# Completing a square for each off-diagonal term: the π electrons of N-methylformamide

N-methylformamide (C₂H₅NO, SMILES CNC=O, with its heavy atoms numbered from the left). Bond lengths in Å: C3–O 1.20. We keep 4 electrons in 3 localized RHF/6-31G orbitals, and freeze the other 28. Filled in the mean field: 1 = π(C3–O), 2 = p(N). Empty: 3 = π*(C3–O). Only the repulsion integrals that round to at least 20 millihartree in size are kept, and the mean field of the others is included in h.

H = Σ h_pq E_pq + ½ Σ (pq|rs) (E_pq E_rs − δ_qr E_ps), where E_pq = a†_p↑ a_q↑ + a†_p↓ a_q↓. It is defined by these rounded integrals, in units of 10 millihartree, with h_pq = h_qp and (pq|rs) = (qp|rs) = (rs|pq). Any others are zero.
h11 = −165, h22 = −162, h33 = −127, h12 = −8
(11|11) = 60, (11|22) = 27, (11|33) = 49, (22|22) = 60, (22|33) = 38, (33|33) = 53
(13|13) = 14, (23|23) = 7
(11|13) = −11, (11|23) = 7, (22|13) = 6, (22|23) = −10, (33|12) = 2, (33|13) = 2, (33|23) = 5
(12|13) = 4

Proved bounds are rounded outwards, the gaps between them come from the printed numbers, and a number after “at most” is rounded up. Means, estimates and other approximate numbers below are rounded one at a time, so a list of them can miss its exact total in the last digit, and one that shows as zero may just be small. The bounds and gains that are used to compare choices come from unrounded coefficients, so a proof with rounded ones can differ from them. Choices that are combined are tuned again together, so their gains do not simply add.

The aim is to bound the lowest energy E with two up and two down electrons from below, by using the Cauchy–Schwarz inequality to trade every term that moves electrons for terms that only count them.

## A trial state

H is small enough to diagonalize numerically, so we use the ground state and its energy to choose a short trial state, allowing up to nine configurations and 30 determinants in all. For an upper bound, mix these configurations, where |↑2↓⟩ means a†_1↑ a†_2↑ a†_2↓ a†_3↓ acting on the vacuum, and so on:
φ1 = |220⟩
φ2 = |022⟩
φ3 = |202⟩
φ4 = |↑2↓⟩ − |↓2↑⟩
The determinant |220⟩ has the energy −2·165 − 2·162 + 60 + 60 + 4·27 = −426. By the Slater–Condon rules, the lower triangle of ⟨φi|H + 426|φj⟩ is
φ1: 0
φ2: 14, 99
φ3: 7, 0, 123
φ4: 2, 28, 0, 112
Take ψ = 50 φ1 − 7 φ2 − 3 φ3 + φ4. Then ⟨ψ|H + 426|ψ⟩ = −6022 and ⟨ψ|ψ⟩ = 2560, so E ≤ −426 − 6022/2560 ≤ −428.35.

## The terms to pay for

Write a1 = a_1↑ and b1 = a_1↓, x1 = a1†a1 and y1 = b1†b1 for their occupations, x1′ = 1 − x1, and so on. Let D be the part of H that is diagonal in these occupations. The ground state can be taken even or odd under reversing all spins. Then a term and its mirror image have the same mean, so we add their coefficients, and we average over each determinant and its mirror image. Measured from −426, D has the values
|220⟩ 0, |↑2↓⟩ 42, |2↑↓⟩ 43, |↑↓2⟩ 78, |022⟩ 99, |202⟩ 123

The amplitude of a single hop can depend on the other occupations. Wherever the hop can act, we can rewrite it by using x + x′ = 1 and the fixed numbers of electrons: the x′ add up to 1 and the y′ add up to 1. We choose the form whose pieces will be cheapest, which usually means factors that are rarely 1 in ψ:
a2†a1: −16 + 4 x3 + 4 y3 becomes −8 y1′ − 8 y2′ − 12 y3′
a3†a1: −22 y1 + 12 x2 + 12 y2 + 4 y3 becomes 28 y1′ − 6 y2′ + 2 y3′
a3†a2: 6 x1 + 14 y1 − 20 y2 + 10 y3 becomes −4 y1′ + 30 y2′

The rest of H is then Σ t (X + X†), with these terms.

| term | X | t | 2t ⟨X⟩ in ψ |
| --- | --- | --- | --- |
| 1 | a1†b3†b1a2 | 8 | 0.00 |
| 2 | a1†b3†b1a3 | 14 | 0.01 |
| 3 | a2†b3†b1a1 | 8 | 0.00 |
| 4 | a2†b3†b2a3 | 7 | 0.00 |
| 5 | a3†b3†b1a1 | 14 | −3.83 |
| 6 | a3†b3†b2a2 | 7 | −0.82 |
| 7 | y1′a2†a1 | −8 | 0.00 |
| 8 | y2′a2†a1 | −8 | 0.00 |
| 9 | y3′a2†a1 | −12 | 0.00 |
| 10 | y1′a3†a1 | 28 | −0.15 |
| 11 | y2′a3†a1 | −6 | 0.00 |
| 12 | y3′a3†a1 | 2 | 0.08 |
| 13 | y1′a3†a2 | −4 | 0.00 |
| 14 | y2′a3†a2 | 30 | 0.00 |

## Choosing how to factor each term

If X = ±A†B, and α and β are positive with αβ ≥ t², then
α A†A + β B†B + t (X + X†) = (αA ± tB)†(αA ± tB)/α + (β − t²/α) B†B ≥ 0.
So the term can be traded for −α A†A − β B†B, which is diagonal. In a state where these two have the means p and q, the best ratio is α/β = q/p, and the trade costs 2|t| √(pq). We want the factoring with the smallest pq, among those with at most two fermion operators in each factor. To estimate p and q, use ψ, adding 0.001 to the probability of every determinant, without normalizing again, so that none is free.

Term 2, a1†b3†b1a3:
(b3a1)†(b1a3): ⟨x1y3⟩ ≈ 0.008 and ⟨x3y1⟩ ≈ 0.008, which costs about 0.22
−(b1†a1)†(b3†a3): ⟨x1y1′⟩ ≈ 0.0024 and ⟨x3y3′⟩ ≈ 0.0024, which costs about 0.07
(a3†a1)†(b3†b1): ⟨x1x3′⟩ ≈ 0.980 and ⟨y1y3′⟩ ≈ 0.980, which costs about 27.44
(b1†b3)†(a1†a3): ⟨y1′y3⟩ ≈ 0.0225 and ⟨x1′x3⟩ ≈ 0.0225, which costs about 0.63
−(a3†b3)†(a1†b1): ⟨x3′y3⟩ ≈ 0.0024 and ⟨x1′y1⟩ ≈ 0.0024, which costs about 0.07
(a3†b1†)†(a1†b3†): ⟨x3′y1′⟩ ≈ 0.0014 and ⟨x1′y3′⟩ ≈ 0.0014, which costs about 0.04
Take (a3†b1†)†(a1†b3†).

Term 3, a2†b3†b1a1:
(b3a2)†(b1a1): ⟨x2y3⟩ ≈ 0.0235 and ⟨x1y1⟩ ≈ 0.9841, which costs about 2.43
−(b1†a2)†(b3†a1): ⟨x2y1′⟩ ≈ 0.0215 and ⟨x1y3′⟩ ≈ 0.9786, which costs about 2.32
(a1†a2)†(b3†b1): ⟨x1′x2⟩ ≈ 0.0225 and ⟨y1y3′⟩ ≈ 0.9800, which costs about 2.38
(b1†b3)†(a2†a1): ⟨y1′y3⟩ ≈ 0.0225 and ⟨x1x2′⟩ ≈ 0.0065, which costs about 0.19
−(a1†b3)†(a2†b1): ⟨x1′y3⟩ ≈ 0.0211 and ⟨x2′y1⟩ ≈ 0.0055, which costs about 0.17
(a1†b1†)†(a2†b3†): ⟨x1′y1′⟩ ≈ 0.020 and ⟨x2′y3′⟩ ≈ 0.001, which costs about 0.07
Take (a1†b1†)†(a2†b3†).

Term 5, a3†b3†b1a1:
(b3a3)†(b1a1): ⟨x3y3⟩ ≈ 0.026656 and ⟨x1y1⟩ ≈ 0.984078, which costs about 4.53
−(b1†a3)†(b3†a1): ⟨x3y1′⟩ ≈ 0.02114 and ⟨x1y3′⟩ ≈ 0.97856, which costs about 4.03
(a1†a3)†(b3†b1): ⟨x1′x3⟩ ≈ 0.0225 and ⟨y1y3′⟩ ≈ 0.9800, which costs about 4.16
(b1†b3)†(a3†a1): ⟨y1′y3⟩ ≈ 0.0225 and ⟨x1x3′⟩ ≈ 0.9800, which costs about 4.16
−(a1†b3)†(a3†b1): ⟨x1′y3⟩ ≈ 0.02114 and ⟨x3′y1⟩ ≈ 0.97856, which costs about 4.03
(a1†b1†)†(a3†b3†): ⟨x1′y1′⟩ ≈ 0.02014 and ⟨x3′y3′⟩ ≈ 0.97756, which costs about 3.93
Take (a1†b1†)†(a3†b3†).

Term 9, y3′a2†a1:
(b3†a2)†(b3†a1): ⟨x2y3′⟩ ≈ 0.9790 and ⟨x1y3′⟩ ≈ 0.9786, which costs about 23.49
−(a1†b3†)†(a2†b3†): ⟨x1′y3′⟩ ≈ 0.0014 and ⟨x2′y3′⟩ ≈ 0.0010, which costs about 0.03
(y3′)†(a2†a1): ⟨y3′⟩ ≈ 0.9800 and ⟨x1x2′⟩ ≈ 0.0065, which costs about 1.92
(a1†a2)†(y3′): ⟨x1′x2⟩ ≈ 0.02253 and ⟨y3′⟩ ≈ 0.97995, which costs about 3.57
Take −(a1†b3†)†(a2†b3†).

Term 10, y1′a3†a1:
(b1†a3)†(b1†a1): ⟨x3y1′⟩ ≈ 0.0211 and ⟨x1y1′⟩ ≈ 0.0024, which costs about 0.40
−(a1†b1†)†(a3†b1†): ⟨x1′y1′⟩ ≈ 0.0201 and ⟨x3′y1′⟩ ≈ 0.0014, which costs about 0.30
(y1′)†(a3†a1): ⟨y1′⟩ ≈ 0.0225 and ⟨x1x3′⟩ ≈ 0.9800, which costs about 8.32
(a1†a3)†(y1′): ⟨x1′x3⟩ ≈ 0.0225 and ⟨y1′⟩ ≈ 0.0225, which costs about 1.26
Take −(a1†b1†)†(a3†b1†).

## Balancing the squares

Factor the other terms by the same rule. The bound will be the lowest value of what is left of D, so no determinant may be lowered too far. Each proof is tuned with a small margin for rounding and a slight preference for small α and β, which can lower its bound a little. With the ratios that suit ψ, |↑2↓⟩ would be left at about −62.0. Shifting the ratios numerically, to make the lowest value as high as possible, gives these.

| term | t | X | α A†A | β B†B | slack in ψ |
| --- | --- | --- | --- | --- | --- |
| 1 | 8 | (a2†b1†)†(a1†b3†) | 42.3 x2′y1′ | 1.52 x1′y3′ | 0.00 |
| 2 | 14 | (a3†b1†)†(a1†b3†) | 14 x3′y1′ | 14 x1′y3′ | 0.02 |
| 3 | 8 | (a1†b1†)†(a2†b3†) | 3.05 x1′y1′ | 21 x2′y3′ | 0.06 |
| 4 | 7 | (a3†b2†)†(a2†b3†) | 7 x3′y2′ | 7 x2′y3′ | 0.00 |
| 5 | 14 | (a1†b1†)†(a3†b3†) | 77.5 x1′y1′ | 2.53 x3′y3′ | 0.13 |
| 6 | 7 | (a2†b2†)†(a3†b3†) | 95 x2′y2′ | 0.52 x3′y3′ | 0.02 |
| 7 | −8 | −(a1†b1†)†(a2†b1†) | 1.1 x1′y1′ | 58.3 x2′y1′ | 0.02 |
| 8 | −8 | −(a1†b2†)†(a2†b2†) | 23.7 x1′y2′ | 2.71 x2′y2′ | 0.01 |
| 9 | −12 | −(a1†b3†)†(a2†b3†) | 6.29 x1′y3′ | 22.9 x2′y3′ | 0.00 |
| 10 | 28 | −(a1†b1†)†(a3†b1†) | 20.37 x1′y1′ | 38.5 x3′y1′ | 0.25 |
| 11 | −6 | −(a1†b2†)†(a3†b2†) | 16.6 x1′y2′ | 2.17 x3′y2′ | 0.00 |
| 12 | 2 | −(a1†b3†)†(a3†b3†) | 15 x1′y3′ | 0.27 x3′y3′ | 0.35 |
| 13 | −4 | −(a2†b1†)†(a3†b1†) | 21 x2′y1′ | 0.77 x3′y1′ | 0.00 |
| 14 | 30 | −(a2†b2†)†(a3†b2†) | 28.04 x2′y2′ | 32.1 x3′y2′ | 0.10 |

What is left of D is
|220⟩ −3.32, |↑2↓⟩ −3.04, |2↑↓⟩ −3.085, |↑↓2⟩ −2.95, |022⟩ −3.02, |202⟩ −2.75
Its lowest value gives E ≥ −426 − 3.32 = −429.32. That is at most 0.97 below the upper bound. The slacks in the table account for 0.96, and determinants that are left above the lowest for 0.01.

## Looking for better squares

No ratios can do much better with these squares, because they can't rule out a mixture of determinants with about these probabilities, each including its mirror image, in which the terms lower the energy by as much as the squares allow:
|220⟩ 0.924, |↑2↓⟩ 0.031, |2↑↓⟩ 0.0085, |↑↓2⟩ 0.0011, |022⟩ 0.030, |202⟩ 0.0049
These are rounded, and any under 0.000001 are left out, so they may not add up to exactly 1.

A new square can help only if it rules that mixture out.
- Another factoring can help only if its pq is smaller for the mixture.
- Putting 1 = a†a + aa† between A† and B, for any spin orbital, gives factors with one more fermion operator, which lower fewer determinants.
- A square of two products lets its term lower the energy, whatever its sign in ψ. If the term doesn't really lower the energy, add a third product that cancels the other two on ψ. Its cross terms change other terms' coefficients.

For each term, we scan all the other factorings, and all the ways to insert 1 just once in its present factoring, to find which cost least for the mixture. We also scan the terms' factors for a third product that cancels well. The candidates are the most promising few of each kind, judged by their costs and by the terms' signs in ψ.

With the best unrounded ratios, the squares so far give about −429.29. Here are the candidates that the scan picks, with costs from the unrounded probabilities, and each with the rise from that when all the ratios are balanced again (computed, not proved).
1. Square a3†b1† + a1†b3† − 0.29 a1†b1† for term 2. That term's full cost for the mixture is 0.44, and it contributes 0.01 in ψ. Rise: 0.27.
2. Square a1†b3† + a2†b3† − 0.14 a1†b1† for term 9. That term's full cost for the mixture is 0.20, and it contributes 0.00 in ψ. Rise: 0.00.
3. Factor some of term 10 as (b1†a3)†(b1†a1). Its cost for the mixture goes from 1.21 to 1.24. Rise: 0.00.
4. Square a1†b1† − a3†b1† + 0.12 a3†b3† for term 10. That term's full cost for the mixture is 1.21, and it contributes −0.15 in ψ. Rise: 0.69.
5. Factor some of term 14 as (b2†a3)†(b2†a2). Its cost for the mixture goes from 0.28 to 0.31. Rise: 0.00.
We add them in turn, largest rise first, and keep up to four that each gain more than 0.03 plus 6% of the gap to the upper bound, both alone and on top of those already kept. If together they close less than 15% of that gap, we keep none.
Take candidate 4, for a bound of about −428.60.

What can't be ruled out now is a mixture of determinants with about these probabilities, each including its mirror image, in which the terms lower the energy by as much as the squares allow:
|220⟩ 0.959, |↑2↓⟩ 0.0067, |2↑↓⟩ 0.0055, |↑↓2⟩ 0.00059, |022⟩ 0.023, |202⟩ 0.0047
These are rounded, and any under 0.000001 are left out, so they may not add up to exactly 1.

With the best unrounded ratios, the squares so far give about −428.60. Here are the candidates that the scan picks, with costs from the unrounded probabilities, and each with the rise from that when all the ratios are balanced again (computed, not proved).
1. Square a2†b1† + a1†b3† − 0.14 a1†b1† for term 1. That term's full cost for the mixture is 0.02, and it contributes 0.00 in ψ. Rise: 0.00.
2. Square a3†b1† + a1†b3† − 0.29 a1†b1† for term 2. That term's full cost for the mixture is 0.09, and it contributes 0.01 in ψ. Rise: 0.08.
3. Factor some of term 4 as −(b2†a2)†(b3†a3). Its cost for the mixture goes from 0.04 to 0.06. Rise: 0.00.
4. Square a1†b3† + a2†b3† − 0.14 a1†b1† for term 9. That term's full cost for the mixture is 0.07, and it contributes 0.00 in ψ. Rise: 0.00.
5. Factor some of term 14 as (b2†a3)†(b2†a2). Its cost for the mixture goes from 0.22 to 0.23. Rise: 0.00.
Take candidate 2, for a bound of about −428.52.

We allow only two rounds, so we stop here.

## The improved proof

With |A|² = A†A, subtract
19.9|a1†b1† − a3†b1† + 0.12 a3†b3†|², which takes 19.9 x1′y1′ + 19.9 x3′y1′ + 0.28656 x3′y3′ from D
14|a3†b1† + a1†b3† − 0.29 a1†b1†|², which takes 14 x3′y1′ + 14 x1′y3′ + 1.1774 x1′y1′ from D
That leaves t = 0 for term 2, t = 11.612 for term 5, t = −0.02 for term 10 and t = −0.388 for term 12.

| term | t | X | α A†A | β B†B | slack in ψ |
| --- | --- | --- | --- | --- | --- |
| 1 | 8 | (a2†b1†)†(a1†b3†) | 15.1 x2′y1′ | 4.24 x1′y3′ | 0.00 |
| 3 | 8 | (a1†b1†)†(a2†b3†) | 2.54 x1′y1′ | 25.2 x2′y3′ | 0.05 |
| 4 | 7 | (a3†b2†)†(a2†b3†) | 7 x3′y2′ | 7 x2′y3′ | 0.00 |
| 5 | 11.612 | (a1†b1†)†(a3†b3†) | 76.8 x1′y1′ | 1.76 x3′y3′ | 0.01 |
| 6 | 7 | (a2†b2†)†(a3†b3†) | 102 x2′y2′ | 0.49 x3′y3′ | 0.02 |
| 7 | −8 | −(a1†b1†)†(a2†b1†) | 0.8 x1′y1′ | 81 x2′y1′ | 0.02 |
| 8 | −8 | −(a1†b2†)†(a2†b2†) | 36.9 x1′y2′ | 1.74 x2′y2′ | 0.01 |
| 9 | −12 | −(a1†b3†)†(a2†b3†) | 20.5 x1′y3′ | 7.03 x2′y3′ | 0.01 |
| 10 | −0.02 | −(a1†b1†)†(a3†b1†) | 0.01 x1′y1′ | 0.1 x3′y1′ | 0.00 |
| 11 | −6 | −(a1†b2†)†(a3†b2†) | 19.4 x1′y2′ | 1.86 x3′y2′ | 0.00 |
| 12 | −0.388 | −(a1†b3†)†(a3†b3†) | 13 x1′y3′ | 0.02 x3′y3′ | 0.01 |
| 13 | −4 | −(a2†b1†)†(a3†b1†) | 7.55 x2′y1′ | 2.12 x3′y1′ | 0.00 |
| 14 | 30 | −(a2†b2†)†(a3†b2†) | 21.08 x2′y2′ | 42.7 x3′y2′ | 0.07 |

What is left of D is
|220⟩ −2.55656, |↑2↓⟩ −1.93, |2↑↓⟩ −2.395, |↑↓2⟩ −1.975, |022⟩ −2.2274, |202⟩ −1.82
Its lowest value gives E ≥ −426 − 2.55656 = −428.55656. That is at most 0.21 below the upper bound. The slacks in the table account for 0.20, the squares of three products for 0.00, and determinants that are left above the lowest for 0.01.

## Result

So, rounding outwards, −428.56 ≤ E ≤ −428.35 is proved for this Hamiltonian. The window is 0.21 wide (about 2.1 millihartree), against the 2.35 by which the upper bound lies below the lowest determinant. Diagonalizing in floating point gives E ≈ −428.38, which isn't part of the proof.

# The same method for the π electrons of N-methylformamide with its N–C3 bond stretched to 2.20 Å

N-methylformamide (C₂H₅NO, SMILES CNC=O, with its heavy atoms numbered from the left), with its N–C3 bond stretched from 1.34 to 2.20 Å. Bond lengths in Å: C3–O 1.21. We keep 4 electrons in 3 localized RHF/6-31G orbitals, and freeze the other 28. Filled in the mean field: 1 = π(C3–O), 2 = p(N). Empty: 3 = π*(C3–O).

H = Σ h_pq E_pq + ½ Σ (pq|rs) (E_pq E_rs − δ_qr E_ps), where E_pq = a†_p↑ a_q↑ + a†_p↓ a_q↓. It is defined by these rounded integrals, in units of 10 millihartree, with h_pq = h_qp and (pq|rs) = (qp|rs) = (rs|pq). Any others are zero.
h11 = −155, h22 = −138, h33 = −117, h12 = −1, h13 = 5, h23 = 1
(11|11) = 59, (11|22) = 19, (11|33) = 52, (22|22) = 63, (22|33) = 22, (33|33) = 55
(13|13) = 16, (23|23) = 1
(11|12) = −1, (11|13) = −10, (11|23) = 3, (22|13) = 3, (22|23) = −5, (33|13) = 1, (33|23) = 3
(12|13) = 1

The aim is to bound the lowest energy E with two up and two down electrons from below, by using the Cauchy–Schwarz inequality to trade every term that moves electrons for terms that only count them.

## A trial state

H is small enough to diagonalize numerically, so we use the ground state and its energy to choose a short trial state, allowing up to nine configurations and 30 determinants in all. For an upper bound, mix these configurations, where |2↑↓⟩ means a†_1↑ a†_1↓ a†_2↑ a†_3↓ acting on the vacuum, and so on:
φ1 = |220⟩
φ2 = |022⟩
φ3 = |2↑↓⟩ − |2↓↑⟩
φ4 = |↑2↓⟩ − |↓2↑⟩
The determinant |220⟩ has the energy −2·155 − 2·138 + 59 + 63 + 4·19 = −388. By the Slater–Condon rules, the lower triangle of ⟨φi|H + 388|φj⟩ is
φ1: 0
φ2: 16, 82
φ3: 2, −2, 62
φ4: 2, 24, 4, 104
Take ψ = 50 φ1 − 10 φ2 − 2 φ3 + φ4. Then ⟨ψ|H + 388|ψ⟩ = −8224 and ⟨ψ|ψ⟩ = 2610, so E ≤ −388 − 8224/2610 ≤ −391.15.

## The terms to pay for

The ground state can be taken even or odd under reversing all spins. Then a term and its mirror image have the same mean, so we add their coefficients, and we average over each determinant and its mirror image. Measured from −388, D has the values
|220⟩ 0, |2↑↓⟩ 30, |↑2↓⟩ 36, |↑↓2⟩ 66, |022⟩ 82, |202⟩ 134

The amplitude of a single hop can depend on the other occupations. Wherever the hop can act, we can rewrite it by using x + x′ = 1 and the fixed numbers of electrons: the x′ add up to 1 and the y′ add up to 1. We choose the form whose pieces will be cheapest, which usually means factors that are rarely 1 in ψ:
a2†a1: −2 − 2 y1 becomes −2 y1′ − 4 y2′ − 4 y3′
a3†a1: 10 − 20 y1 + 6 x2 + 6 y2 + 2 y3 becomes 24 y1′ − 2 y2′ + 2 y3′
a3†a2: 2 + 4 x1 + 6 y1 − 10 y2 + 6 y3 becomes 2 y1′ + 18 y2′ + 2 y3′

The rest of H is then Σ t (X + X†), with these terms.

| term | X | t | 2t ⟨X⟩ in ψ |
| --- | --- | --- | --- |
| 1 | a1†b3†b1a2 | 2 | 0.00 |
| 2 | a1†b3†b1a3 | 16 | 0.01 |
| 3 | a2†b3†b1a1 | 2 | −0.03 |
| 4 | a2†b3†b2a3 | 1 | 0.00 |
| 5 | a3†b3†b1a1 | 16 | −6.13 |
| 6 | a3†b3†b2a2 | 1 | 0.00 |
| 7 | y1′a2†a1 | −2 | 0.00 |
| 8 | y2′a2†a1 | −4 | 0.00 |
| 9 | y3′a2†a1 | −4 | −0.01 |
| 10 | y1′a3†a1 | 24 | −0.18 |
| 11 | y2′a3†a1 | −2 | 0.00 |
| 12 | y3′a3†a1 | 2 | 0.08 |
| 13 | y1′a3†a2 | 2 | 0.00 |
| 14 | y2′a3†a2 | 18 | 0.00 |
| 15 | y3′a3†a2 | 2 | −0.15 |

## Choosing how to factor each term

Term 2, a1†b3†b1a3:
(b3a1)†(b1a3): ⟨x1y3⟩ ≈ 0.006 and ⟨x3y1⟩ ≈ 0.006, which costs about 0.19
−(b1†a1)†(b3†a3): ⟨x1y1′⟩ ≈ 0.0024 and ⟨x3y3′⟩ ≈ 0.0039, which costs about 0.10
(a3†a1)†(b3†b1): ⟨x1x3′⟩ ≈ 0.9628 and ⟨y1y3′⟩ ≈ 0.9628, which costs about 30.81
(b1†b3)†(a1†a3): ⟨y1′y3⟩ ≈ 0.0417 and ⟨x1′x3⟩ ≈ 0.0417, which costs about 1.33
−(a3†b3)†(a1†b1): ⟨x3′y3⟩ ≈ 0.0039 and ⟨x1′y1⟩ ≈ 0.0024, which costs about 0.10
(a3†b1†)†(a1†b3†): ⟨x3′y1′⟩ ≈ 0.0014 and ⟨x1′y3′⟩ ≈ 0.0014, which costs about 0.04
Take (a3†b1†)†(a1†b3†).

Term 3, a2†b3†b1a1:
(b3a2)†(b1a1): ⟨x2y3⟩ ≈ 0.0442 and ⟨x1y1⟩ ≈ 0.9649, which costs about 0.83
−(b1†a2)†(b3†a1): ⟨x2y1′⟩ ≈ 0.041 and ⟨x1y3′⟩ ≈ 0.961, which costs about 0.79
(a1†a2)†(b3†b1): ⟨x1′x2⟩ ≈ 0.042 and ⟨y1y3′⟩ ≈ 0.963, which costs about 0.80
(b1†b3)†(a2†a1): ⟨y1′y3⟩ ≈ 0.0417 and ⟨x1x2′⟩ ≈ 0.0045, which costs about 0.05
−(a1†b3)†(a2†b1): ⟨x1′y3⟩ ≈ 0.040 and ⟨x2′y1⟩ ≈ 0.004, which costs about 0.05
(a1†b1†)†(a2†b3†): ⟨x1′y1′⟩ ≈ 0.039 and ⟨x2′y3′⟩ ≈ 0.003, which costs about 0.04
Take (a1†b1†)†(a2†b3†).

Term 5, a3†b3†b1a1:
(b3a3)†(b1a1): ⟨x3y3⟩ ≈ 0.04231 and ⟨x1y1⟩ ≈ 0.96492, which costs about 6.47
−(b1†a3)†(b3†a1): ⟨x3y1′⟩ ≈ 0.0403 and ⟨x1y3′⟩ ≈ 0.9614, which costs about 6.30
(a1†a3)†(b3†b1): ⟨x1′x3⟩ ≈ 0.0417 and ⟨y1y3′⟩ ≈ 0.9628, which costs about 6.41
(b1†b3)†(a3†a1): ⟨y1′y3⟩ ≈ 0.0417 and ⟨x1x3′⟩ ≈ 0.9628, which costs about 6.41
−(a1†b3)†(a3†b1): ⟨x1′y3⟩ ≈ 0.0403 and ⟨x3′y1⟩ ≈ 0.9614, which costs about 6.30
(a1†b1†)†(a3†b3†): ⟨x1′y1′⟩ ≈ 0.0393 and ⟨x3′y3′⟩ ≈ 0.9589, which costs about 6.21
Take (a1†b1†)†(a3†b3†).

Term 10, y1′a3†a1:
(b1†a3)†(b1†a1): ⟨x3y1′⟩ ≈ 0.0403 and ⟨x1y1′⟩ ≈ 0.0024, which costs about 0.47
−(a1†b1†)†(a3†b1†): ⟨x1′y1′⟩ ≈ 0.03931 and ⟨x3′y1′⟩ ≈ 0.00138, which costs about 0.35
(y1′)†(a3†a1): ⟨y1′⟩ ≈ 0.0417 and ⟨x1x3′⟩ ≈ 0.9628, which costs about 9.62
(a1†a3)†(y1′): ⟨x1′x3⟩ ≈ 0.0417 and ⟨y1′⟩ ≈ 0.0417, which costs about 2.00
Take −(a1†b1†)†(a3†b1†).

Term 15, y3′a3†a2:
(b3†a3)†(b3†a2): ⟨x3y3′⟩ ≈ 0.004 and ⟨x2y3′⟩ ≈ 0.960, which costs about 0.25
−(a2†b3†)†(a3†b3†): ⟨x2′y3′⟩ ≈ 0.0025 and ⟨x3′y3′⟩ ≈ 0.9589, which costs about 0.20
(y3′)†(a3†a2): ⟨y3′⟩ ≈ 0.963 and ⟨x2x3′⟩ ≈ 0.963, which costs about 3.85
(a2†a3)†(y3′): ⟨x2′x3⟩ ≈ 0.0045 and ⟨y3′⟩ ≈ 0.9628, which costs about 0.26
Take −(a2†b3†)†(a3†b3†).

## Balancing the squares

Factor the other terms by the same rule. With the ratios that suit ψ, |↑2↓⟩ would be left at about −74.7. Shifting the ratios numerically, to make the lowest value as high as possible, gives these.

| term | t | X | α A†A | β B†B | slack in ψ |
| --- | --- | --- | --- | --- | --- |
| 1 | 2 | (a2†b1†)†(a1†b3†) | 30 x2′y1′ | 0.14 x1′y3′ | 0.00 |
| 2 | 16 | (a3†b1†)†(a1†b3†) | 16 x3′y1′ | 16 x1′y3′ | 0.02 |
| 3 | 2 | (a1†b1†)†(a2†b3†) | 0.45 x1′y1′ | 9 x2′y3′ | 0.00 |
| 4 | 1 | (a3†b2†)†(a2†b3†) | x3′y2′ | x2′y3′ | 0.01 |
| 5 | 16 | (a1†b1†)†(a3†b3†) | 68.6 x1′y1′ | 3.74 x3′y3′ | 0.08 |
| 6 | 1 | (a2†b2†)†(a3†b3†) | 70 x2′y2′ | 0.02 x3′y3′ | 0.02 |
| 7 | −2 | −(a1†b1†)†(a2†b1†) | 0.1 x1′y1′ | 44 x2′y1′ | 0.00 |
| 8 | −4 | −(a1†b2†)†(a2†b2†) | 5.41 x1′y2′ | 2.96 x2′y2′ | 0.00 |
| 9 | −4 | −(a1†b3†)†(a2†b3†) | 1.27 x1′y3′ | 12.6 x2′y3′ | 0.01 |
| 10 | 24 | −(a1†b1†)†(a3†b1†) | 16.8 x1′y1′ | 34.3 x3′y1′ | 0.47 |
| 11 | −2 | −(a1†b2†)†(a3†b2†) | 9.7 x1′y2′ | 0.42 x3′y2′ | 0.00 |
| 12 | 2 | −(a1†b3†)†(a3†b3†) | 12 x1′y3′ | 0.34 x3′y3′ | 0.41 |
| 13 | 2 | −(a2†b1†)†(a3†b1†) | 30 x2′y1′ | 0.14 x3′y1′ | 0.00 |
| 14 | 18 | −(a2†b2†)†(a3†b2†) | 64.7 x2′y2′ | 5.01 x3′y2′ | 0.01 |
| 15 | 2 | −(a2†b3†)†(a3†b3†) | 38 x2′y3′ | 0.11 x3′y3′ | 0.01 |

What is left of D is
|220⟩ −4.21, |2↑↓⟩ −3.515, |↑2↓⟩ −3.925, |↑↓2⟩ 6.445, |022⟩ −3.95, |202⟩ −3.66
Its lowest value gives E ≥ −388 − 4.21 = −392.21. That is at most 1.06 below the upper bound. The slacks in the table account for 1.04, and determinants that are left above the lowest for 0.01. Rounding accounts for the remaining 0.01.

## Looking for better squares

No ratios can do much better with these squares, because they can't rule out a mixture of determinants with about these probabilities, each including its mirror image, in which the terms lower the energy by as much as the squares allow:
|220⟩ 0.899, |2↑↓⟩ 0.0047, |↑2↓⟩ 0.047, |↑↓2⟩ 0.00015, |022⟩ 0.048, |202⟩ 0.00018
These are rounded, and any under 0.000001 are left out, so they may not add up to exactly 1.

With the best unrounded ratios, the squares so far give about −392.15. Here are the candidates that the scan picks, with costs from the unrounded probabilities, and each with the rise from that when all the ratios are balanced again (computed, not proved).
1. Square a3†b1† + a1†b3† − 0.2 a1†b1† for term 2. That term's full cost for the mixture is 0.75, and it contributes 0.01 in ψ. Rise: 0.34.
2. Factor some of term 4 as (b2†b3)†(a2†a3). Its cost for the mixture goes from 0.00 to 0.01. Rise: 0.00.
3. Square a1†b3† + a2†b3† + 0.1 a1†b1† for term 9. That term's full cost for the mixture is 0.06, and it contributes −0.01 in ψ. Rise: 0.00.
4. Square a1†b1† − a3†b1† + 0.18 a3†b3† for term 10. That term's full cost for the mixture is 1.62, and it contributes −0.18 in ψ. Rise: 0.83.
5. Factor some of term 11 as (b2†a3)†(b2†a1). Its cost for the mixture goes from 0.00 to 0.00. Rise: 0.00.
Take candidates 1 and 4, for a bound of about −391.20.

We scan again, and try five candidates, but none raises the bound by as much as 0.01 (computed, not proved).

## The improved proof

With |A|² = A†A, subtract
11.1|a1†b1† − a3†b1† + 0.18 a3†b3†|², which takes 11.1 x1′y1′ + 11.1 x3′y1′ + 0.35964 x3′y3′ from D
16|a3†b1† + a1†b3† − 0.2 a1†b1†|², which takes 16 x3′y1′ + 16 x1′y3′ + 0.64 x1′y1′ from D
That leaves t = 0 for term 2, t = 14.002 for term 5, t = 6.5 for term 10 and t = 0.002 for term 12.

| term | t | X | α A†A | β B†B | slack in ψ |
| --- | --- | --- | --- | --- | --- |
| 1 | 2 | (a2†b1†)†(a1†b3†) | 8.3 x2′y1′ | 0.49 x1′y3′ | 0.00 |
| 3 | 2 | (a1†b1†)†(a2†b3†) | 0.45 x1′y1′ | 8.9 x2′y3′ | 0.00 |
| 4 | 1 | (a3†b2†)†(a2†b3†) | x3′y2′ | x2′y3′ | 0.01 |
| 5 | 14.002 | (a1†b1†)†(a3†b3†) | 71.2 x1′y1′ | 2.76 x3′y3′ | 0.01 |
| 6 | 1 | (a2†b2†)†(a3†b3†) | 74 x2′y2′ | 0.02 x3′y3′ | 0.02 |
| 7 | −2 | −(a1†b1†)†(a2†b1†) | 0.11 x1′y1′ | 38 x2′y1′ | 0.00 |
| 8 | −4 | −(a1†b2†)†(a2†b2†) | 5.23 x1′y2′ | 3.06 x2′y2′ | 0.00 |
| 9 | −4 | −(a1†b3†)†(a2†b3†) | 4.12 x1′y3′ | 3.89 x2′y3′ | 0.00 |
| 10 | 6.5 | −(a1†b1†)†(a3†b1†) | 1.42 x1′y1′ | 29.9 x3′y1′ | 0.02 |
| 11 | −2 | −(a1†b2†)†(a3†b2†) | 8.6 x1′y2′ | 0.47 x3′y2′ | 0.00 |
| 12 | 0.002 | −(a1†b3†)†(a3†b3†) | 0.04 x1′y3′ | 0.01 x3′y3′ | 0.01 |
| 13 | 2 | −(a2†b1†)†(a3†b1†) | 8.3 x2′y1′ | 0.49 x3′y1′ | 0.00 |
| 14 | 18 | −(a2†b2†)†(a3†b2†) | 59 x2′y2′ | 5.5 x3′y2′ | 0.01 |
| 15 | 2 | −(a2†b3†)†(a3†b3†) | 45 x2′y3′ | 0.09 x3′y3′ | 0.00 |

What is left of D is
|220⟩ −3.23964, |2↑↓⟩ −2.88, |↑2↓⟩ −3.07, |↑↓2⟩ 31.785, |022⟩ −2.92, |202⟩ −2.06
Its lowest value gives E ≥ −388 − 3.23964 = −391.23964. That is at most 0.09 below the upper bound. The slacks in the table account for 0.08, the squares of three products for 0.00, and determinants that are left above the lowest for 0.01.

## Result

So, rounding outwards, −391.24 ≤ E ≤ −391.15 is proved for this Hamiltonian. The window is 0.09 wide (about 0.90 millihartree), against the 3.15 by which the upper bound lies below the lowest determinant. Diagonalizing in floating point gives E ≈ −391.16, which isn't part of the proof.

# The same method for the out-of-plane π electrons of N-methylformamide with its N–C3 bond stretched to 3.20 Å

N-methylformamide (C₂H₅NO, SMILES CNC=O, with its heavy atoms numbered from the left), with its N–C3 bond stretched from 1.34 to 3.20 Å. Bond lengths in Å: C3–O 1.20. We keep 4 electrons in 3 localized RHF/6-31G orbitals, and freeze the other 28. Filled in the mean field: 1 = π(C3–O), 2 = p(N). Empty: 3 = π*(C3–O).

H = Σ h_pq E_pq + ½ Σ (pq|rs) (E_pq E_rs − δ_qr E_ps), where E_pq = a†_p↑ a_q↑ + a†_p↓ a_q↓. It is defined by these rounded integrals, in units of 10 millihartree, with h_pq = h_qp and (pq|rs) = (qp|rs) = (rs|pq). Any others are zero.
h11 = −150, h22 = −126, h33 = −108, h13 = 8
(11|11) = 60, (11|22) = 14, (11|33) = 52, (22|22) = 65, (22|33) = 15, (33|33) = 56
(13|13) = 16
(11|13) = −11, (11|23) = 1, (22|13) = 1, (22|23) = −1, (33|13) = 1, (33|23) = 1

The aim is to bound the lowest energy E with two up and two down electrons from below, by using the Cauchy–Schwarz inequality to trade every term that moves electrons for terms that only count them.

## A trial state

H is small enough to diagonalize numerically, so we use the ground state and its energy to choose a short trial state, allowing up to nine configurations and 30 determinants in all. For an upper bound, mix these configurations, where |↑2↓⟩ means a†_1↑ a†_2↑ a†_2↓ a†_3↓ acting on the vacuum, and so on:
φ1 = |220⟩
φ2 = |022⟩
φ3 = |↑2↓⟩ − |↓2↑⟩
φ4 = |2↑↓⟩ − |2↓↑⟩
The determinant |220⟩ has the energy −2·150 − 2·126 + 60 + 65 + 4·14 = −371. By the Slater–Condon rules, the lower triangle of ⟨φi|H + 371|φj⟩ is
φ1: 0
φ2: 16, 84
φ3: −2, 22, 104
φ4: 2, 0, 0, 56
Take ψ = 50 φ1 − 10 φ2 + 3 φ3 − 2 φ4. Then ⟨ψ|H + 371|ψ⟩ = −8760 and ⟨ψ|ψ⟩ = 2626, so E ≤ −371 − 8760/2626 ≤ −374.33.

## The terms to pay for

The ground state can be taken even or odd under reversing all spins. Then a term and its mirror image have the same mean, so we add their coefficients, and we average over each determinant and its mirror image. Measured from −371, D has the values
|220⟩ 0, |2↑↓⟩ 28, |↑2↓⟩ 36, |↑↓2⟩ 67, |022⟩ 84, |202⟩ 147

The amplitude of a single hop can depend on the other occupations. Wherever the hop can act, we can rewrite it by using x + x′ = 1 and the fixed numbers of electrons: the x′ add up to 1 and the y′ add up to 1. We choose the form whose pieces will be cheapest, which usually means factors that are rarely 1 in ψ:
a3†a1: 16 − 22 y1 + 2 x2 + 2 y2 + 2 y3 becomes 22 y1′ − 2 y2′ − 2 y3′
a3†a2: 2 x1 + 2 y1 − 2 y2 + 2 y3 becomes 2 y1′ + 6 y2′ + 2 y3′

The rest of H is then Σ t (X + X†), with these terms.

| term | X | t | 2t ⟨X⟩ in ψ |
| --- | --- | --- | --- |
| 1 | a1†b3†b1a3 | 16 | 0.11 |
| 2 | a3†b3†b1a1 | 16 | −6.09 |
| 3 | y1′a3†a1 | 22 | −0.50 |
| 4 | y2′a3†a1 | −2 | 0.00 |
| 5 | y3′a3†a1 | −2 | −0.23 |
| 6 | y1′a3†a2 | 2 | 0.00 |
| 7 | y2′a3†a2 | 6 | 0.00 |
| 8 | y3′a3†a2 | 2 | −0.15 |

## Choosing how to factor each term

Term 1, a1†b3†b1a3:
(b3a1)†(b1a3): ⟨x1y3⟩ ≈ 0.009 and ⟨x3y1⟩ ≈ 0.009, which costs about 0.29
−(b1†a1)†(b3†a3): ⟨x1y1′⟩ ≈ 0.0054 and ⟨x3y3′⟩ ≈ 0.0070, which costs about 0.20
(a3†a1)†(b3†b1): ⟨x1x3′⟩ ≈ 0.960 and ⟨y1y3′⟩ ≈ 0.960, which costs about 30.72
(b1†b3)†(a1†a3): ⟨y1′y3⟩ ≈ 0.0445 and ⟨x1′x3⟩ ≈ 0.0445, which costs about 1.42
−(a3†b3)†(a1†b1): ⟨x3′y3⟩ ≈ 0.0070 and ⟨x1′y1⟩ ≈ 0.0054, which costs about 0.20
(a3†b1†)†(a1†b3†): ⟨x3′y1′⟩ ≈ 0.0044 and ⟨x1′y3′⟩ ≈ 0.0044, which costs about 0.14
Take (a3†b1†)†(a1†b3†).

Term 2, a3†b3†b1a1:
(b3a3)†(b1a1): ⟨x3y3⟩ ≈ 0.0421 and ⟨x1y1⟩ ≈ 0.9591, which costs about 6.43
−(b1†a3)†(b3†a1): ⟨x3y1′⟩ ≈ 0.040 and ⟨x1y3′⟩ ≈ 0.956, which costs about 6.26
(a1†a3)†(b3†b1): ⟨x1′x3⟩ ≈ 0.0445 and ⟨y1y3′⟩ ≈ 0.9600, which costs about 6.61
(b1†b3)†(a3†a1): ⟨y1′y3⟩ ≈ 0.0445 and ⟨x1x3′⟩ ≈ 0.9600, which costs about 6.61
−(a1†b3)†(a3†b1): ⟨x1′y3⟩ ≈ 0.040 and ⟨x3′y1⟩ ≈ 0.956, which costs about 6.26
(a1†b1†)†(a3†b3†): ⟨x1′y1′⟩ ≈ 0.0391 and ⟨x3′y3′⟩ ≈ 0.9530, which costs about 6.18
Take (a1†b1†)†(a3†b3†).

Term 3, y1′a3†a1:
(b1†a3)†(b1†a1): ⟨x3y1′⟩ ≈ 0.0401 and ⟨x1y1′⟩ ≈ 0.0054, which costs about 0.65
−(a1†b1†)†(a3†b1†): ⟨x1′y1′⟩ ≈ 0.0391 and ⟨x3′y1′⟩ ≈ 0.0044, which costs about 0.58
(y1′)†(a3†a1): ⟨y1′⟩ ≈ 0.0445 and ⟨x1x3′⟩ ≈ 0.9600, which costs about 9.09
(a1†a3)†(y1′): ⟨x1′x3⟩ ≈ 0.0445 and ⟨y1′⟩ ≈ 0.0445, which costs about 1.96
Take −(a1†b1†)†(a3†b1†).

Term 5, y3′a3†a1:
(b3†a3)†(b3†a1): ⟨x3y3′⟩ ≈ 0.007 and ⟨x1y3′⟩ ≈ 0.956, which costs about 0.33
−(a1†b3†)†(a3†b3†): ⟨x1′y3′⟩ ≈ 0.0044 and ⟨x3′y3′⟩ ≈ 0.9530, which costs about 0.26
(y3′)†(a3†a1): ⟨y3′⟩ ≈ 0.960 and ⟨x1x3′⟩ ≈ 0.960, which costs about 3.84
(a1†a3)†(y3′): ⟨x1′x3⟩ ≈ 0.045 and ⟨y3′⟩ ≈ 0.960, which costs about 0.83
Take −(a1†b3†)†(a3†b3†).

## Balancing the squares

Factor the other terms by the same rule. With the ratios that suit ψ, |↑2↓⟩ would be left at about −27.8. Shifting the ratios numerically, to make the lowest value as high as possible, gives these.

| term | t | X | α A†A | β B†B | slack in ψ |
| --- | --- | --- | --- | --- | --- |
| 1 | 16 | (a3†b1†)†(a1†b3†) | 16 x3′y1′ | 16 x1′y3′ | 0.22 |
| 2 | 16 | (a1†b1†)†(a3†b3†) | 73.1 x1′y1′ | 3.51 x3′y3′ | 0.03 |
| 3 | 22 | −(a1†b1†)†(a3†b1†) | 14.5 x1′y1′ | 33.4 x3′y1′ | 0.16 |
| 4 | −2 | −(a1†b2†)†(a3†b2†) | 6.2 x1′y2′ | 0.65 x3′y2′ | 0.00 |
| 5 | −2 | −(a1†b3†)†(a3†b3†) | 13 x1′y3′ | 0.31 x3′y3′ | 0.11 |
| 6 | 2 | −(a2†b1†)†(a3†b1†) | 27 x2′y1′ | 0.15 x3′y1′ | 0.00 |
| 7 | 6 | −(a2†b2†)†(a3†b2†) | 18.8 x2′y2′ | 1.92 x3′y2′ | 0.00 |
| 8 | 2 | −(a2†b3†)†(a3†b3†) | 60 x2′y3′ | 0.07 x3′y3′ | 0.01 |

What is left of D is
|220⟩ −3.89, |2↑↓⟩ −3.285, |↑2↓⟩ −3.275, |↑↓2⟩ 50.4, |022⟩ −3.6, |202⟩ 128.2
Its lowest value gives E ≥ −371 − 3.89 = −374.89. That is at most 0.56 below the upper bound. The slacks in the table account for 0.53, and determinants that are left above the lowest for 0.02. Rounding accounts for the remaining 0.01.

## Looking for better squares

No ratios can do much better with these squares, because they can't rule out a mixture of determinants with about these probabilities, each including its mirror image, in which the terms lower the energy by as much as the squares allow:
|220⟩ 0.917, |2↑↓⟩ 0.0018, |↑2↓⟩ 0.037, |↑↓2⟩ 0.000011, |022⟩ 0.044, |202⟩ 0.0000014
These are rounded, and any under 0.000001 are left out, so they may not add up to exactly 1.

With the best unrounded ratios, the squares so far give about −374.83. Here are the candidates that the scan picks, with costs from the unrounded probabilities, and each with the rise from that when all the ratios are balanced again (computed, not proved).
1. Square a3†b1† + a1†b3† − 0.6 a1†b1† for term 1. That term's full cost for the mixture is 0.60, and it contributes 0.11 in ψ. Rise: 0.49.
2. Factor some of term 3 as (b1†a3)†(b1†a1). Its cost for the mixture goes from 1.25 to 1.25. Rise: 0.00.
3. Square a1†b1† − a3†b1† − 2.3 a1†b3† for term 3. That term's full cost for the mixture is 1.25, and it contributes −0.50 in ψ. Rise: 0.48.
4. Factor some of term 4 as (b2†a3)†(b2†a1). Its cost for the mixture goes from 0.00 to 0.00. Rise: 0.00.
Take candidate 1, for a bound of about −374.34.

We scan again, and try three candidates, but none raises the bound by as much as 0.01 (computed, not proved).

## The improved proof

With |A|² = A†A, subtract
18.3|a3†b1† + a1†b3† − 0.6 a1†b1†|², which takes 18.3 x3′y1′ + 18.3 x1′y3′ + 6.588 x1′y1′ from D
That leaves t = −2.3 for term 1 and t = 0.04 for term 3.

| term | t | X | α A†A | β B†B | slack in ψ |
| --- | --- | --- | --- | --- | --- |
| 1 | −2.3 | (a3†b1†)†(a1†b3†) | 2.3 x3′y1′ | 2.3 x1′y3′ | 0.00 |
| 2 | 16 | (a1†b1†)†(a3†b3†) | 80.5 x1′y1′ | 3.19 x3′y3′ | 0.01 |
| 3 | 0.04 | −(a1†b1†)†(a3†b1†) | 0.02 x1′y1′ | 0.14 x3′y1′ | 0.00 |
| 4 | −2 | −(a1†b2†)†(a3†b2†) | 6.5 x1′y2′ | 0.62 x3′y2′ | 0.00 |
| 5 | −2 | −(a1†b3†)†(a3†b3†) | 36 x1′y3′ | 0.12 x3′y3′ | 0.01 |
| 6 | 2 | −(a2†b1†)†(a3†b1†) | 10 x2′y1′ | 0.4 x3′y1′ | 0.00 |
| 7 | 6 | −(a2†b2†)†(a3†b2†) | 19.5 x2′y2′ | 1.85 x3′y2′ | 0.00 |
| 8 | 2 | −(a2†b3†)†(a3†b3†) | 60 x2′y3′ | 0.07 x3′y3′ | 0.01 |

What is left of D is
|220⟩ −3.38, |2↑↓⟩ −3.235, |↑2↓⟩ −2.87, |↑↓2⟩ 58.75, |022⟩ −3.108, |202⟩ 127.5
Its lowest value gives E ≥ −371 − 3.38 = −374.38. That is at most 0.05 below the upper bound. The slacks in the table account for 0.03, the squares of three products for 0.00, and determinants that are left above the lowest for 0.01. Rounding accounts for the remaining 0.01.

## Result

So −374.38 ≤ E ≤ −374.33 is proved for this Hamiltonian. The window is 0.05 wide (about 0.50 millihartree), against the 3.33 by which the upper bound lies below the lowest determinant. Diagonalizing in floating point gives E ≈ −374.34, which isn't part of the proof.